Pairing of 28 active neutrons in the orbits above ²⁰⁸Pb: quasi-spin bounds

Above a frozen core, the model keeps three levels (g9/2, i11/2, j15/2) at ε = 0, 0.8, 1.4 MeV, with room for Ω = 5, 6, 8 time-reversed pairs. All 28 neutrons are paired (seniority 0). With p_j pairs in level j, and S₊ = Σ S_j₊ creating a pair in any state,
H = 1.6 p₂ + 2.8 p₃ − G S₊S₋, G = 0.2 MeV.
Bound the lowest energy E in this sector.

Bounds are rounded outwards (lower ones down, upper ones up), and the terms that go into them to the safe side. Gaps come from the printed numbers, unless stated otherwise.

The levels are quasi-spins 5/2, 3, 4, with S_j₊S_j₋ = p_j(Ω_j − p_j + 1). The Fermi sea p = (5, 6, 3) gives E ≤ 18 − 0.2·(5·1 + 6·1 + 3·6) = 12.2. The total quasi-spin is ≤ 19/2, so its Casimir gives S₊S₋ ≤ 14·6 = 84 and E ≥ 18 − 0.2·84 = 1.2. The state φ that attains 84 fills each level to 14/19, and has energy (14/19)·32 − 16.8 ≤ 6.78.

Schur complement. The state φ draws 14 of 19 places without replacement, so its energy variance is (14·5/18)·[78.08/19 − (32/19)²] ≤ 4.951. Orthogonal to φ the quasi-spin is ≤ 17/2, so S₊S₋ ≤ 13·5 and H ≥ 18 − 0.2·65 = 5. With φ's energy rounded down, the lower root of (6.778 − E)(5 − E) = 4.951 gives E ≥ 3.49.

Cauchy–Schwarz. Here the hole ordering S₊S₋ = S₋S₊ + 9 does better. With weights w = 0.23, 0.29, 0.48 of sum 1, S₋S₊ ≤ Σ S_j₋S_j₊/w_j, so H ≥ Σ f_j(p_j) − 1.8 with convex f_j:
f₁ = −(0.2/0.23)(p + 1)(5 − p), increments −2.61, −0.87, 0.87, 2.61, 4.35
f₂ = 1.6 p − (0.2/0.29)(p + 1)(6 − p), increments −1.16, 0.22, 1.60, 2.98, 4.36, 5.74
f₃ = 2.8 p − (0.2/0.48)(p + 1)(8 − p), increments 0.30, 1.13, 1.97, 2.80, 3.63, 4.47, 5.30, 6.13
The 14 smallest increments end at 4.35 (next: 4.36) and give p = (5, 4, 5), so E ≥ 0 − 0.497 + 6.5 − 1.8 ≥ 4.20.

Two-level pieces. Write H as a sum of two pieces, each with one step of the spectrum and a share of G, so that E is at least the sum of their minima. With q pairs above level k, a piece is tridiagonal in q, for two quasi-spins that Perron–Frobenius makes maximal.
k | piece | quasi-spins | q | lowest ≥
1 | 1.6 q − 0.092 S₊S₋ | 5/2, 7 | 9 to 14 | 7.938
2 | 1.2 q − 0.108 S₊S₋ | 11/2, 4 | 3 to 8 | −2.682
Piece 1 has diagonal (8.972, 10.664, 12.724, 15.152, 17.948, 21.112) and off-diagonal −0.092·(√250, √352, 18, √208, √70). Shifted by −7.938, its pivots are 1.03, 0.680, 0.402, 0.391, 5.51, 13 > 0.
Piece 2 has diagonal (0.468, 0.48, 0.924, 1.8, 3.108, 4.848) and off-diagonal −0.108·(√220, 20, √486, √448, √280). Shifted by 2.682, its pivots are 3.15, 2.35, 1.62, 0.979, 0.454, 0.34 > 0.
Summing both, E ≥ 5.256.

Barta. No off-diagonal element of H is positive, so E is at least the least local energy Hψ/ψ of any ψ > 0. With the amplitude Π x_j^p_j on each placement of the 14 pairs, Hψ/ψ = Σ 2ε_j p_j − G[14 + (Σ p_j/x_j)(Σ (Ω_j − p_j) x_j)]. For x = 1, 0.723, 0.515, the five lowest of the 21 fillings p and the highest are
(5, 6, 3): 18 − 0.2·(14 + 19.124·2.575) ≥ 5.351
(5, 1, 8): 24 − 0.2·(14 + 21.9172·3.615) ≥ 5.353
(0, 6, 8): 32 − 0.2·(14 + 23.8328·5) ≥ 5.367
(4, 2, 8): 25.6 − 0.2·(14 + 22.3003·3.892) ≥ 5.441
(5, 5, 4): 19.2 − 0.2·(14 + 19.6827·2.783) ≥ 5.444
(2, 6, 6): 26.4 − 0.2·(14 + 21.9493·4.03) ≥ 5.908
So E ≥ 5.351.

The projected BCS state (S₁₊ + 0.69 S₂₊ + 0.49 S₃₊)¹⁴|0⟩/14! has a squared norm of about 0.179, the t¹⁴ coefficient of (1 + t)⁵ (1 + 0.4761 t)⁶ (1 + 0.2401 t)⁸. It has ⟨p⟩ ≈ 4.40, 4.63, 4.97 and, from unrounded values, Σ 2ε_j⟨p_j⟩ ≤ 21.3182 and ⟨S₊S₋⟩ ≥ 78.62263, so E ≤ 21.3182 − 0.2·78.62263 ≤ 5.5937. Barta's least and greatest local energies Hψ/ψ for a converged ψ > 0 (21 components, 10 ms) give 5.5929 ≤ E ≤ 5.5930, with ⟨p⟩ ≈ 4.39, 4.63, 4.97. That upper bound is a gain of 6.607 MeV on the sea, of which this projected state misses 0.011%.

The column G = 0.2 gives the gap from each lower bound above to 5.5930, as a share of that gain. The other two use their own gains, and retuned, unrounded bounds.
method | G = 0.05 | G = 0.2 | G = 0.8 | time
Casimir | 488% | 66% | 14% | <1 ms
Schur | 476% | 32% | 0.44% | <1 ms
Cauchy–Schwarz | 9.8% | 21% | 18% | 40 ms
two-level pieces | 49% | 5.1% | 0.26% | 8 ms
Barta | 41% | 3.7% | 0.22% | 20 ms